Intermediate Hamiltonians for the field of a Gaussian charge

In the continuum in three dimensions, H = −½∇² + V(r) in atomic units, with V(r) = −erf(0.1r)/r. Bound the lowest level E with ℓ = 0 and with ℓ = 1, by splitting off a solvable Coulomb Hamiltonian H₀ and projecting the rest on N functions. Errors, in brackets, are relative to the binding energy.

Bounds are rounded outwards (lower ones down, upper ones up), and the Sturmians' κ and Z in the safe direction. Errors come from the printed numbers.

Write H = H₀ + W with W > 0. By Cauchy–Schwarz, W ≥ Σ|i⟩(B⁻¹)ᵢⱼ⟨j| for any N functions, where Bᵢⱼ = ⟨i|1/W|j⟩. Bazley takes H₀'s lowest eigenstates, so the levels are bounded below by those of an N×N matrix, but capped at the first level of H₀ that is left out. Ritz's upper bound uses ⟨i|W|j⟩ in place of B⁻¹. Integrals and eigenvalues are enclosed in interval arithmetic, and errors are measured from the middle of a validated node count's interval. The tables give that matrix's lowest eigenvalue, the cap, and the resulting bounds.

For ℓ = 0, −0.077255724 < E < −0.077255723, and the next level is between −0.04486 and −0.04485. The base potential −1.05/r leaves W = 1.05/r − erf(0.1r)/r. H₀'s levels begin −0.55125, −441/3200 and −49/800, and its first two reduced radial functions are r e^(−21r/20) and (1 − 21r/40)r e^(−21r/40). In the first, ⟨1/W⟩ ≈ 1.72997, whose inverse 0.578045 replaces ⟨W⟩ ≈ 0.990665. For N = 2, with normalized functions, B ≈ [[1.729968, −1.007304], [−1.007304, 16.31526]] and B⁻¹ ≈ [[0.599601, 0.0370193], [0.0370193, 0.0635779]].
N | matrix's lowest | cap | lower | Ritz | lower, next level
1 | 0.0268 | −441/3200 | −0.1379 (78%) | 0.440 (670%) | −0.1379 (207%)
2 | −0.08455 | −49/800 | −0.0846 (9.5%) | −0.0673 (13%) | −0.0613 (37%)
3 | −0.08071 | −441/12800 | −0.0808 (4.6%) | −0.07630 (1.2%) | −0.0524 (17%)
4 | −0.07981 | −0.02205 | −0.0799 (3.4%) | −0.07660 (0.85%) | −0.0504 (12%)
6 | −0.079304 | −9/800 | −0.0794 (2.8%) | −0.07672 (0.69%) | −0.0491 (9.5%)
The cap sets the lower bound on E at N = 1.

The deeper base −2.7/r, tuned for N = 6, has the levels −3.645, −0.91125 and −0.405. In its lowest state, ⟨1/W⟩ ≈ 0.212365, whose inverse 4.70887 replaces ⟨W⟩ ≈ 7.17732. For N = 2, with normalized functions, B ≈ [[0.212365, −0.0834085], [−0.0834085, 0.921101]] and B⁻¹ ≈ [[4.88252, 0.442127], [0.442127, 1.12569]].
N | matrix's lowest | cap | lower | Ritz | lower, next level
1 | 1.064 | −0.91125 | −0.912 (1080%) | 3.54 (4680%) | −0.912 (1930%)
2 | 0.0499 | −0.405 | −0.405 (424%) | 0.118 (253%) | −0.405 (803%)
3 | −0.06031 | −729/3200 | −0.228 (195%) | −0.0495 (36%) | −0.228 (408%)
4 | −0.076633 | −0.1458 | −0.1458 (89%) | −0.0752 (2.7%) | −0.146 (225%)
6 | −0.077494 | −729/9800 | −0.07750 (0.32%) | −0.07710 (0.20%) | −0.0744 (66%)
The cap sets the lower bound on E at N = 1, 2, 3 and 4.

Bound Coulomb states are not complete, but the Sturmians Sₙ, which are r e^(−κr) times Laguerre polynomials orthonormal in the weight 1/r, are. With a base −Z/r, they make H₀ + ½κ² diagonal, with entries κ(n + 1) − Z for n = 0, 1, …. Projecting W on Sₙ/r then proves E ≥ −½κ² if that diagonal plus B⁻¹ is positive, and no omitted entry is negative. Any Z ≥ 1 keeps W positive, and Z is taken about as large as the omitted entries allow. The Ritz column uses its own κ, at which −½κ² is its result. For N = 1, κ = 0.525 and Z = 1.05 give the entries −0.525 and 0, and B⁻¹ ≈ 0.811752 lifts the first to 0.29. For N = 2, κ = 0.39347 and Z = 1.17 give the entries −0.77653, −0.38306 and 0.01041. Then B ≈ [[1.169734, −0.3160960], [−0.3160960, 1.763706]], and the sum [[0.121876, 0.161015], [0.161015, 0.212785]] has determinant 7.6×10⁻⁶.
N | κ | Z | lower | Sturmian Ritz | time
1 | 0.525 | 1.05 | −0.1379 (78%) | −0.0518 (33%) | 0.1 s
2 | 0.39347 | 1.17 | −0.07741 (0.20%) | −0.0734 (5.0%) | 0.3 s
3 | 0.393101 | 1.57 | −0.0772642 (0.011%) | −0.077181 (0.097%) | 0.5 s
4 | 0.39308022 | 1.96 | −0.07725603 (0.00040%) | −0.077239 (0.022%) | 0.7 s
From below, two Sturmians beat the best result with six bound states.

For ℓ = 1, −0.0575196774 < E < −0.0575196773, and the next level is between −0.0336688 and −0.0336687. With the base −1.05/r, H₀'s levels begin −441/3200, −49/800 and −441/12800, and its first two reduced radial functions are r²e^(−21r/40) and (1 − 7r/40)r²e^(−7r/20). In the first, ⟨1/W⟩ ≈ 11.47522, whose inverse 0.0871443 replaces ⟨W⟩ ≈ 0.171709. For N = 2, with normalized functions, B ≈ [[11.47522, −13.23444], [−13.23444, 118.7682]] and B⁻¹ ≈ [[0.0999950, 0.0111425], [0.0111425, 0.00966138]].
N | matrix's lowest | cap | lower | Ritz | lower, next level
1 | −0.05067 | −49/800 | −0.0613 (6.6%) | 0.0339 (159%) | −0.0613 (82%)
2 | −0.057801 | −441/12800 | −0.05781 (0.50%) | −0.057440 (0.14%) | −0.03446 (2.4%)
3 | −0.057711 | −0.02205 | −0.05772 (0.35%) | −0.057477 (0.074%) | −0.03377 (0.30%)
4 | −0.0576805 | −49/3200 | −0.05769 (0.30%) | −0.057486 (0.059%) | −0.033743 (0.22%)
6 | −0.057657 | −441/51200 | −0.05766 (0.24%) | −0.057491 (0.050%) | −0.033724 (0.16%)
The cap sets the lower bound on E at N = 1.

The deeper base −2.7/r, tuned for N = 6, has the levels −0.91125, −0.405 and −729/3200. In its lowest state, ⟨1/W⟩ ≈ 0.755347, whose inverse 1.32389 replaces ⟨W⟩ ≈ 1.71118. For N = 2, with normalized functions, B ≈ [[0.755347, −0.304233], [−0.304233, 2.14909]] and B⁻¹ ≈ [[1.40394, 0.198748], [0.198748, 0.493449]].
N | matrix's lowest | cap | lower | Ritz | lower, next level
1 | 0.4126 | −0.405 | −0.405 (604%) | 0.800 (1490%) | −0.405 (1100%)
2 | 0.00710 | −729/3200 | −0.228 (296%) | 0.0386 (167%) | −0.228 (577%)
3 | −0.05035 | −0.1458 | −0.1458 (153%) | −0.0456 (21%) | −0.146 (334%)
4 | −0.057363 | −81/800 | −0.1013 (76%) | −0.05718 (0.59%) | −0.1013 (201%)
6 | −0.05752076 | −729/12800 | −0.0575208 (0.0020%) | −0.0575184 (0.0022%) | −0.0570 (69%)
The cap sets the lower bound on E at N = 1, 2, 3 and 4.

With Sturmians, the entries are κ(n + 2) − Z. For N = 1, κ = 0.35 and Z = 1.05 give the entries −0.35 and 0, and B⁻¹ ≈ 0.390275 lifts the first to 0.040. For N = 2, κ = 0.33931 and Z = 1.35 give the entries −0.67138, −0.33207 and 0.00724. Then B ≈ [[1.360274, −0.4004677], [−0.4004677, 1.769417]], and the sum [[0.116247, 0.178262], [0.178262, 0.273433]] has determinant 8.4×10⁻⁶.
N | κ | Z | lower | Sturmian Ritz | time
1 | 0.35 | 1.05 | −0.0613 (6.6%) | −0.0453 (21%) | 0.1 s
2 | 0.33931 | 1.35 | −0.057566 (0.081%) | −0.05675 (1.3%) | 0.3 s
3 | 0.3391803 | 1.69 | −0.0575217 (0.0035%) | −0.057474 (0.079%) | 0.6 s
4 | 0.3391765 | 2.03 | −0.05752035 (0.0012%) | −0.0575172 (0.0043%) | 0.8 s
6 | 0.339174555 | 2.7 | −0.057519690 (0.000022%) | −0.05751926 (0.00073%) | 1.4 s
From below, four Sturmians beat the best result with six bound states.